Thermal correlation of the spin-½ Ising ferromagnet in a tilted field on the square lattice at T = 6

The infinite square lattice has a site at each integer (x,y). Bonds join sites that differ by (1,0) or (0,1). Each site has Pauli matrices X, Y, Z, and H is the sum of −ZᵢZⱼ over bonds and −Xᵢ − Zᵢ over sites. Bound ⟨Z₁Z₂⟩, where spin 1 is on the site at (0,0) and spin 2 is on the site at (1,0), in any equilibrium state at temperature T = 6 that has all of H's symmetries.

Bounds are rounded outwards (lower ones down, upper ones up), unless marked "about". Gaps come from the printed numbers.

In equilibrium no local operator a can lower the free energy, which gives the energy–entropy balance ⟨a†[H,a]⟩/T ≥ ⟨a†a⟩ ln(⟨a†a⟩/⟨aa†⟩). The right side is convex, and so at least its tangent (1 + t)⟨a†a⟩ − c⟨aa†⟩ whenever c ≥ eᵗ.

Number the nearby sites 3 = (−1,0), 4 = (0,1), 5 = (0,−1), 6 = (2,0), 7 = (1,1), 8 = (1,−1). Then [H, X₁] = −2iY₁Z₂ − 2iY₁Z₃ − 2iY₁Z₄ − 2iY₁Z₅ − 2iY₁ and [H, Z₁] = 2iY₁, and so on. Symmetry, with complex conjugation, reduces the averages needed below to m₁ = ⟨Z₁Z₂⟩, m₂ = ⟨Z₁⟩, m₃ = ⟨X₁⟩, m₄ = ⟨X₁X₂⟩, m₅ = ⟨Y₁Y₂⟩, m₆ = ⟨Z₂Z₃⟩, m₇ = ⟨Z₂Z₄⟩, m₈ = ⟨X₁Z₂⟩, m₉ = ⟨Z₁Z₂Z₃⟩ and m₁₀ = ⟨Z₁Z₂Z₄⟩. Each inequality is scaled to whole numbers.

For a lower bound:
a = 1 − X₂ − iY₂ − Z₂ has ⟨a†a⟩ = 4 − 4m₂, ⟨aa†⟩ = 4 − 4m₃ and ⟨a†[H,a]⟩ = 16m₁ − 16m₂ + 4m₃, and with t = −1/8, c = 23/26 gives 3 + 208m₁ + 65m₂ − 224m₃ ≥ 0.
a = X₂ + iY₂ has ⟨a†a⟩ = 2 − 2m₂, ⟨aa†⟩ = 2 + 2m₂ and ⟨a†[H,a]⟩ = −4 + 16m₁ − 12m₂ + 2m₃, and with t = −1/2, c = 5/8 gives −5 + 32m₁ + 3m₂ + 4m₃ ≥ 0.
a = X₂ + iY₂, again, with t = −1, c = 3/8 gives 1 + 32m₁ − 15m₂ + 4m₃ ≥ 0.
Added with weights 1, 40, 12, these make −185 + 1872m₁ + 5m₂ − 16m₃ ≥ 0. As no m exceeds 1 in size, m₁ ≥ 41/468, about 0.088.

For an upper bound:
a = X₁X₂ + Y₁Y₂ + Z₁Z₂ has ⟨a†a⟩ = 3 − 2m₁ − 2m₄ − 2m₅, ⟨aa†⟩ = 3 − 2m₁ − 2m₄ − 2m₅ and ⟨a†[H,a]⟩ = 24m₁ − 8m₆ − 16m₇, and with t = 0, c = 1 gives 3m₁ − m₆ − 2m₇ ≥ 0.
a = −iY₂ − Z₂ + iZ₁Y₂ + Z₁Z₂ has ⟨a†a⟩ = 4 − 4m₂ + 4m₃ − 4m₈, ⟨aa†⟩ = 4 − 4m₂ − 4m₃ + 4m₈ and ⟨a†[H,a]⟩ = 8 + 12m₁ − 8m₂ + 12m₃ + 4m₄ − 8m₈ − 4m₉ − 8m₁₀, and with t = 1/2, c = 5/3 gives 3 + 3m₁ − 3m₂ − 16m₃ + m₄ + 17m₈ − m₉ − 2m₁₀ ≥ 0.
a = X₂ + iY₂ − Z₁X₂ − iZ₁Y₂ has ⟨a†a⟩ = 4 + 4m₁ − 8m₂, ⟨aa†⟩ = 4 − 4m₁ and ⟨a†[H,a]⟩ = 24m₁ − 24m₂ + 8m₃ + 8m₆ + 16m₇ − 8m₈ − 8m₉ − 16m₁₀, and with t = 1, c = 11/4 gives 9 − 45m₁ + 36m₂ + 4m₃ + 4m₆ + 8m₇ − 4m₈ − 4m₉ − 8m₁₀ ≥ 0.
a = X₂ − iY₂ + Z₁X₂ − iZ₁Y₂ has ⟨a†a⟩ = 4 + 4m₁ + 8m₂, ⟨aa†⟩ = 4 − 4m₁ and ⟨a†[H,a]⟩ = 16 + 40m₁ + 56m₂ + 8m₃ + 8m₆ + 16m₇ + 8m₈ + 8m₉ + 16m₁₀, and with t = 3/2, c = 9/2 gives 8 − 16m₁ − 8m₂ + m₃ + m₆ + 2m₇ + m₈ + m₉ + 2m₁₀ ≥ 0.
Stationarity, ⟨[H, Y₂]⟩ = 0, gives m₂ − m₃ − 4m₈ = 0.
Added with weights 41, 2, 5, 22, 9, these make 227 − 448m₁ + 7m₂ + m₃ + 2m₄ + m₆ + 2m₇ ≥ 0. As no m exceeds 1 in size, m₁ ≤ 15/28, about 0.536.

Imposing this for every a on k connected sites, at 12 equally spaced t up to ±1.1, with stationarity and positive density matrices on k + 1 sites, is a semidefinite program. Gaps are relative to the last interval's midpoint, 0.289.
k | shapes of k sites | unknown averages | m₁ ≥ | m₁ ≤ | gap | time
1 | 1 | 6 | 0.134 | 0.998 | 299% | 0.05 s
2 | 1 | 34 | 0.175 | 0.502 | 113% | 0.1 s
3 | 2 | 226 | 0.190 | 0.387 | 68% | 5 s

At k = 3, the range is [−0.939, 0.961] without the balance inequalities, [0.188, 0.961] with only the negative t, [0.104, 0.395] with only the positive t, and [0.184, 0.468] with four t up to ±0.9. Leaving out stationarity gives [0.184, 0.399]. At other temperatures, with the t spaced to suit, it is [0.039, 0.050] at T = 24, [0.077, 0.124] at T = 12, [0.460, 0.961] at T = 3 and [0.413, 0.961] at T = 3/2.